Two electrons in an elliptic quantum dot in a magnetic field

Two electrons in a trap with frequencies 1 and 2.5, and a magnetic field of cyclotron frequency 1, have the relative Hamiltonian H = p² + ¼[1.25x² + 6.5y²] − 0.5L + λ/r on ℝ², in oscillator units, with λ = 4 and L the angular momentum. E₁ ≤ E₂ ≤ … are its triplet levels that are odd under inversion.

Bounds, including ρ, are rounded outwards (lower ones down, upper ones up), and the starting bound on E₆ is lowered by a further 0.001. Gaps come from the printed numbers.

At λ = 0 the modes have frequencies ½[√(3.5² + 1²) ∓ √(1.5² + 1²)], so the levels 0.918640(i + ½) + 2.721415(j + ½), with i + j odd, begin with 2.7387 at (1, 0), 4.5414 at (0, 1), 4.5759 at (3, 0), 6.3787 at (2, 1), 6.4132 at (5, 0) and 8.1815 at (1, 2). The tangent 4/r ≥ 6/2.29 − 2r²/2.29³ takes 0.66617 off each squared trap frequency, leaving modes 0.5300 and 2.5762. So E₁ ≥ 4.703 from 2.6201 + 1.5 × 0.5300 + 0.5 × 2.5762 and E₂ ≥ 5.763 from 2.6201 + 3.5 × 0.5300 + 0.5 × 2.5762.

Trial functions are rᵏ exp(ilθ) exp(−0.425r²), with θ the angle from the x axis and |l| ≤ k ≤ D. H sends rᵏ to (l² − k²)rᵏ⁻² + λrᵏ⁻¹ + (1.7k + 1.7 − 0.5l)rᵏ + (0.9025 − 1.3125 cos²θ)rᵏ⁺², and between l = −1, 1 and 3, cos²θ has diagonal 1/2, 1/2, 1/2 and couplings 1/4 and 1/4.

Levels rise with λ, and if Eₙ₊₁ ≥ ρ, a state with mean η < ρ and variance σ² proves Eₙ ≥ η − σ²/(ρ − η). So start from E₆ ≥ 8.18, and raise λ while the Ritz value of E₅ (D = 28) stays under that.
λ | Ritz values just below η | η − σ²/(ρ − η) | from here on
3.2 | 4.68, 6.23, 6.95, 7.86 | 8.0947 − (9.1×10⁻⁸)/(8.18 − 8.0947) | E₅ ≥ 8.094
3.6 | 4.89, 6.42, 7.20 | 8.0364 − (2.8×10⁻⁶)/(8.094 − 8.0364) | E₄ ≥ 8.036

At λ = 4, take ρ = 8.036. On the lowest three Ritz vectors, each negative eigenvalue μ of H − ρ against (H − ρ)² gives one of Lehmann's lower bounds ρ + 1/μ, from E₃ down. E₁'s gap is relative to its Coulomb shift 2.35.
D | functions | E₃ | E₂ | E₁ | σ² for E₁ | gap | time
4 | 12 | [6.26, 7.72] | [5.30, 7.59] | [−1.32, 5.29] | 0.72 | 281% | 10 ms
6 | 24 | [7.13, 7.48] | [5.77, 7.00] | [4.89, 5.14] | 0.25 | 11% | 20 ms
8 | 40 | [7.367, 7.446] | [6.23, 6.74] | [5.063, 5.099] | 0.070 | 1.5% | 20 ms
12 | 84 | [7.426, 7.438] | [6.563, 6.618] | [5.0881, 5.0893] | 0.0031 | 0.051% | 40 ms
16 | 144 | [7.4356, 7.4368] | [6.6077, 6.6105] | [5.088989, 5.089017] | 7.9×10⁻⁵ | 0.0012% | 80 ms
24 | 312 | [7.4366560, 7.4366577] | [6.6102233, 6.6102253] | [5.089011999, 5.089012008] | 2.3×10⁻⁸ | 3.8×10⁻⁷% | 0.22 s
For E₁ alone, ρ = 5.763 would have served too. E₁'s trial state has weights 0.0009, 0.0163, 0.1851, 0.5293, 0.2121, 0.0470, 0.0080, 0.0012, 0.0001 in l = −5, −3, −1, 1, 3, 5, 7, 9, 11, and under 0.0001 in each other l.